Conserved strings in an Ising model with transverse fields on some sites on a graph of five sites and seven bonds

Each site has a spin ½ with Pauli matrices X, Y, Z, and a string is a product of these. Find the lowest eigenvalue E₀, and the next, of
  (a) H = 2Z₁Z₂ + 2Z₁Z₃ + 2Z₁Z₄ + 2Z₂Z₅ − 3Z₃Z₄ + 2Z₃Z₅ + 2Z₄Z₅ − 2X₄
  (b) H = −Z₁Z₂ − Z₁Z₃ − Z₁Z₄ − Z₂Z₅ − Z₃Z₄ − Z₃Z₅ − Z₄Z₅ − X₂
  (c) H = 3Z₁Z₂ + 3Z₁Z₃ + 3Z₁Z₄ + 3Z₂Z₅ − 3Z₃Z₄ + 3Z₃Z₅ + 3Z₄Z₅ − X₅
  (d) H = 2Z₁Z₂ + 2Z₁Z₃ + 2Z₁Z₄ + 2Z₂Z₅ + Z₃Z₄ + 2Z₃Z₅ + 2Z₄Z₅ − 3X₂

Lower bounds are rounded down. Percentages come from the rounded numbers as printed.

(a) A sum Σ aP of mutually anticommuting strings squares to Σ a², so it is at least −√(Σ a²). Splitting the terms into such groups,
  −2X₄ − 3Z₃Z₄ ≥ −√(4 + 9) = −√13
  2Z₁Z₂ + 2Z₁Z₃ + 2Z₁Z₄ + 2Z₂Z₅ + 2Z₃Z₅ + 2Z₄Z₅ ≥ −12 (term by term)
and E₀ ≥ −12 − √13 ≥ −15.6056.

The independent strings q₁ = Z₁Z₂, q₂ = Z₁Z₃ and q₃ = Z₁Z₅ commute with each other and with every term, so each can be set to ±1. Since Z₃Z₄ = q₂·Z₁Z₄, Z₄Z₅ = q₃·Z₁Z₄, Z₁Z₂ = q₁, Z₁Z₃ = q₂, Z₂Z₅ = q₁q₃, Z₃Z₅ = q₂q₃,
  H = 2q₁ + 2q₂ + 2q₁q₃ + 2q₂q₃ + (2 − 3q₂ + 2q₃)Z₁Z₄ − 2X₄.
Here Z₁Z₄ and X₄ anticommute. In a sector their sum is traceless, and gives a square root with either sign.

Each row is a sector. Its lowest level is the constant, if any, minus the length of each vector of coefficients.
q₁ q₂ q₃ | constant | coefficients of Z₁Z₄, X₄ | lowest level
+ + + | 8 | (1, −2) | 8 − √5 ≈ 5.764
+ + − | 0 | (−3, −2) | −√13 ≈ −3.606
+ − + | 0 | (7, −2) | −√53 ≈ −7.280
+ − − | 0 | (3, −2) | −√13 ≈ −3.606
− + + | 0 | (1, −2) | −√5 ≈ −2.236
− + − | 0 | (−3, −2) | −√13 ≈ −3.606
− − + | −8 | (7, −2) | −8 − √53 ≈ −15.280
− − − | 0 | (3, −2) | −√13 ≈ −3.606

Each choice of the q's and of the roots' signs holds two states. So E₀ = −8 − √53 ≈ −15.2801, with two states. The next level is −√53, and the gap is 8. The first bound was 2.1% too low.

(b) Grouping the terms,
  −X₂ − Z₁Z₂ ≥ −√(1 + 1) = −√2
  −Z₁Z₃ − Z₁Z₄ − Z₃Z₄ − Z₂Z₅ − Z₃Z₅ − Z₄Z₅ ≥ −6 (term by term)
and E₀ ≥ −6 − √2 ≥ −7.4143.

The independent strings q₁ = Z₁Z₃, q₂ = Z₁Z₄ and q₃ = Z₁Z₅ commute with each other and with every term, so each can be set to ±1. Since Z₂Z₅ = q₃·Z₁Z₂, Z₁Z₃ = q₁, Z₁Z₄ = q₂, Z₃Z₄ = q₁q₂, Z₃Z₅ = q₁q₃, Z₄Z₅ = q₂q₃,
  H = −q₁ − q₂ − q₁q₂ − q₁q₃ − q₂q₃ + (−1 − q₃)Z₁Z₂ − X₂.
Here Z₁Z₂ and X₂ anticommute. In a sector their sum is traceless, and gives a square root with either sign.

q₁ q₂ q₃ | constant | coefficients of Z₁Z₂, X₂ | lowest level
+ + + | −5 | (−2, −1) | −5 − √5 ≈ −7.236
+ + − | −1 | (0, −1) | −2
+ − + | 1 | (−2, −1) | 1 − √5 ≈ −1.236
+ − − | 1 | (0, −1) | 0
− + + | 1 | (−2, −1) | 1 − √5 ≈ −1.236
− + − | 1 | (0, −1) | 0
− − + | 3 | (−2, −1) | 3 − √5 ≈ 0.764
− − − | −1 | (0, −1) | −2

Each choice of the q's and of the roots' signs holds two states. So E₀ = −5 − √5 ≈ −7.2361, with two states. The next level is −5 + √5, from a positive root in the row (+ + +), and the gap is 2√5 ≈ 4.4721. The first bound was 2.5% too low.

(c) Grouping the terms,
  −X₅ + 3Z₂Z₅ ≥ −√(1 + 9) = −√10
  3Z₁Z₂ + 3Z₁Z₃ + 3Z₁Z₄ − 3Z₃Z₄ + 3Z₃Z₅ + 3Z₄Z₅ ≥ −18 (term by term)
and E₀ ≥ −18 − √10 ≥ −21.1623.

The independent strings q₁ = Z₁Z₂, q₂ = Z₁Z₃ and q₃ = Z₁Z₄ commute with each other and with every term, so each can be set to ±1. Since Z₃Z₅ = q₁q₂·Z₂Z₅, Z₄Z₅ = q₁q₃·Z₂Z₅, Z₁Z₂ = q₁, Z₁Z₃ = q₂, Z₁Z₄ = q₃, Z₃Z₄ = q₂q₃,
  H = 3q₁ + 3q₂ + 3q₃ − 3q₂q₃ + (3 + 3q₁q₂ + 3q₁q₃)Z₂Z₅ − X₅.
Here Z₂Z₅ and X₅ anticommute. In a sector their sum is traceless, and gives a square root with either sign.

q₁ q₂ q₃ | constant | coefficients of Z₂Z₅, X₅ | lowest level
+ + + | 6 | (9, −1) | 6 − √82 ≈ −3.055
+ + − | 6 | (3, −1) | 6 − √10 ≈ 2.838
+ − + | 6 | (3, −1) | 6 − √10 ≈ 2.838
+ − − | −6 | (−3, −1) | −6 − √10 ≈ −9.162
− + + | 0 | (−3, −1) | −√10 ≈ −3.162
− + − | 0 | (3, −1) | −√10 ≈ −3.162
− − + | 0 | (3, −1) | −√10 ≈ −3.162
− − − | −12 | (9, −1) | −12 − √82 ≈ −21.055

Each choice of the q's and of the roots' signs holds two states. So E₀ = −12 − √82 ≈ −21.0554, with two states. The next level is −6 − √10, and the gap is 6 − √10 + √82 ≈ 11.8931. The first bound was 0.51% too low.

(d) Grouping the terms,
  −3X₂ + 2Z₁Z₂ ≥ −√(9 + 4) = −√13
  2Z₁Z₃ + 2Z₁Z₄ + Z₃Z₄ + 2Z₂Z₅ + 2Z₃Z₅ + 2Z₄Z₅ ≥ −11 (term by term)
and E₀ ≥ −11 − √13 ≥ −14.6056.

The independent strings q₁ = Z₁Z₃, q₂ = Z₁Z₄ and q₃ = Z₁Z₅ commute with each other and with every term, so each can be set to ±1. Since Z₂Z₅ = q₃·Z₁Z₂, Z₁Z₃ = q₁, Z₁Z₄ = q₂, Z₃Z₄ = q₁q₂, Z₃Z₅ = q₁q₃, Z₄Z₅ = q₂q₃,
  H = 2q₁ + 2q₂ + q₁q₂ + 2q₁q₃ + 2q₂q₃ + (2 + 2q₃)Z₁Z₂ − 3X₂.
Here Z₁Z₂ and X₂ anticommute. In a sector their sum is traceless, and gives a square root with either sign.

q₁ q₂ q₃ | constant | coefficients of Z₁Z₂, X₂ | lowest level
+ + + | 9 | (4, −3) | 4
+ + − | 1 | (0, −3) | −2
+ − + | −1 | (4, −3) | −6
+ − − | −1 | (0, −3) | −4
− + + | −1 | (4, −3) | −6
− + − | −1 | (0, −3) | −4
− − + | −7 | (4, −3) | −12
− − − | 1 | (0, −3) | −2

Each choice of the q's and of the roots' signs holds two states. So E₀ = −12, with two states. The next level is −6, and the gap is 6. The first bound was 22% too low.